Classical spins with off-diagonal and single-ion terms on the kagome lattice, with J₁, Γ₁ and A

The infinite kagome lattice consists of the integer points (x, y) with x and y not both even, with metric R² = x² + xy + y². Each site has a classical unit vector S in three dimensions, and each pair of class 1 has the energy J₁ S·S′ − Γ₁ n_αn_β(S_αS′_β + S_βS′_α). For the separation (x, y) from S to S′, n is the shortest integer vector along (x + y, −x, −y), and α, β are the axes on which n is not zero. Each site adds A(S_x + S_y + S_z)².

class | R² | example | pairs per site
1 | 1 | (1,0) to (0,1) | 2

Bound the ground-state energy per site, E₀, for (J₁, Γ₁, A) = (−2, −3, −2), (5, 6, 3), (3, −6, −2) and (−5, −4, 3).

Decimal bounds are rounded outwards (lower ones down, upper ones up). Gaps come from the printed bounds.

The Luttinger–Tisza method relaxes |S| = 1 on every site to ⟨|S|²⟩ = 1 on average. The energy is then a quadratic form in Fourier modes, so E₀ ≥ min λ(k), where λ is the lowest eigenvalue of Λ = ½ Σ M e^(ik·r), summed over the separations r from one sublattice to another, with M the matrix of a bond S·MS′ (and twice the single-ion matrix at r = 0). Here k·r = ux + vy, and the sublattices are those of (0,1), (1,0) and (1,1). The nonzero upper entries are
Λ(1x,1x) = Λ(1x,1y) = Λ(1x,1z) = Λ(1y,1y) = Λ(1y,1z) = Λ(1z,1z) = Λ(2x,2x) = Λ(2x,2y) = Λ(2x,2z) = Λ(2y,2y) = Λ(2y,2z) = Λ(2z,2z) = Λ(3x,3x) = Λ(3x,3y) = Λ(3x,3z) = Λ(3y,3y) = Λ(3y,3z) = Λ(3z,3z) = A
Λ(1x,2x) = Λ(1y,2y) = Λ(1z,2z) = J₁ cos(u−v)
Λ(1x,3x) = Λ(1y,3y) = Λ(1z,3z) = J₁ cos u
Λ(1x,3y) = Λ(1y,3x) = Γ₁ cos u
Λ(1y,2z) = Λ(1z,2y) = Γ₁ cos(u−v)
Λ(2x,3x) = Λ(2y,3y) = Λ(2z,3z) = J₁ cos v
Λ(2x,3z) = Λ(2z,3x) = Γ₁ cos v

Symmetric points of the zone, with some exact eigenvalues, are:
k₁ = (0°, 0°): −J₁ − Γ₁, and eight more
k₂ = (90°, 0°): J₁ − Γ₁, 0 (×2), Γ₁ − J₁, 3A, and four more
k₃ = (−60°, 60°): (J₁ + Γ₁)/2, and eight more

For (−2, −3, −2), the largest singular value of M is 5 in class 1, and the single-ion term is at least −6, so term by term E₀ ≥ −2·5 − 6 = −16.
In floating point, λ = −14.1789, −10.2749, −8.1459 at the symmetric points. The least found is −14.1789, at k₁. A grid of N steps along each reciprocal period misses at most B(2π/N)²/8, where B sums bounds on Λ's second derivatives in those phases. With B = 5, the grids N = 8, 64, 8192 (refined only where needed, in interval arithmetic) each have the least λ = −14.1789, and so prove E₀ ≥ −14.57, −14.1850, −14.1790.
Noncoplanar spins with periods (2,0), (0,2), pointing along [149,149,193] at (1,0); [149,193,149] at (0,1); [193,149,149] at (1,1), have energies per site, coupling by coupling, of (−3.90516, −4.36859, −5.90516) and E ≤ −14.1789. So −14.1790 ≤ E₀ ≤ −14.1789. Relative to the size of the upper bound, the gaps were 13% (terms) and 0.00071% (Luttinger–Tisza, all from the grid and rounding).

For (5, 6, 3), the largest singular value of M is 11 in class 1, and the single-ion term is at least 0, so term by term E₀ ≥ −2·11 = −22.
Here λ = −11, −8, −3.9192 at the symmetric points. The least found is −11, at k₁. With B = 11, the grids N = 8, 64, 8192 each have the least λ = −11, and so prove E₀ ≥ −11.85, −11.014, −11.0001, in 0.1 s.
Coplanar spins with periods (2,0), (0,2), pointing along [−1,1,0] at (1,0); [1,0,−1] at (0,1); [0,−1,1] at (1,1), have energies (−5, −6, 0) and E = −11. So −11.0001 ≤ E₀ ≤ −11. The gaps were 100% (terms) and 0.00091% (Luttinger–Tisza, all from the grid and rounding).

For (3, −6, −2), the largest singular value of M is 9 in class 1, and the single-ion term is at least −6, so term by term E₀ ≥ −2·9 − 6 = −24.
Here λ = −14.2749, −9, −7.1165 at the symmetric points. The least found is −14.2749, at k₁. With B = 9, the grids N = 8, 64, 8192 each have the least λ = −14.2749, and so prove E₀ ≥ −14.97, −14.286, −14.2750, in 0.1 s.
Noncoplanar spins with periods (2,0), (0,2), pointing along [270,270,−1963] at (1,0); [270,−1963,270] at (0,1); [−1963,270,270] at (1,1), have energies (−1.48099, −11.78125, −1.01267) and E ≤ −14.2749. So −14.2750 ≤ E₀ ≤ −14.2749. The gaps were 68% (terms) and 0.00070% (Luttinger–Tisza, all from the grid and rounding).

For (−5, −4, 3), the largest singular value of M is 9 in class 1, and the single-ion term is at least 0, so term by term E₀ ≥ −2·9 = −18.
Here λ = −8.0935, −6.7720, −9/2 at the symmetric points. The least found is −8.0935, at k₁. With B = 9, the grids N = 8, 64, 8192 each have the least λ = −8.093499, and so prove E₀ ≥ −8.79, −8.105, −8.0935.
Noncoplanar spins with periods (2,0), (0,2), pointing along [−347,−347,1939] at (1,0); [−954,−149,1751] at (0,1); [−149,−954,1751] at (1,1), have energies (−9.0905, 0.5737, 0.5975) and E ≤ −7.9193. So −8.0935 ≤ E₀ ≤ −7.9193. The gaps were 127% (terms) and 2.2% (Luttinger–Tisza).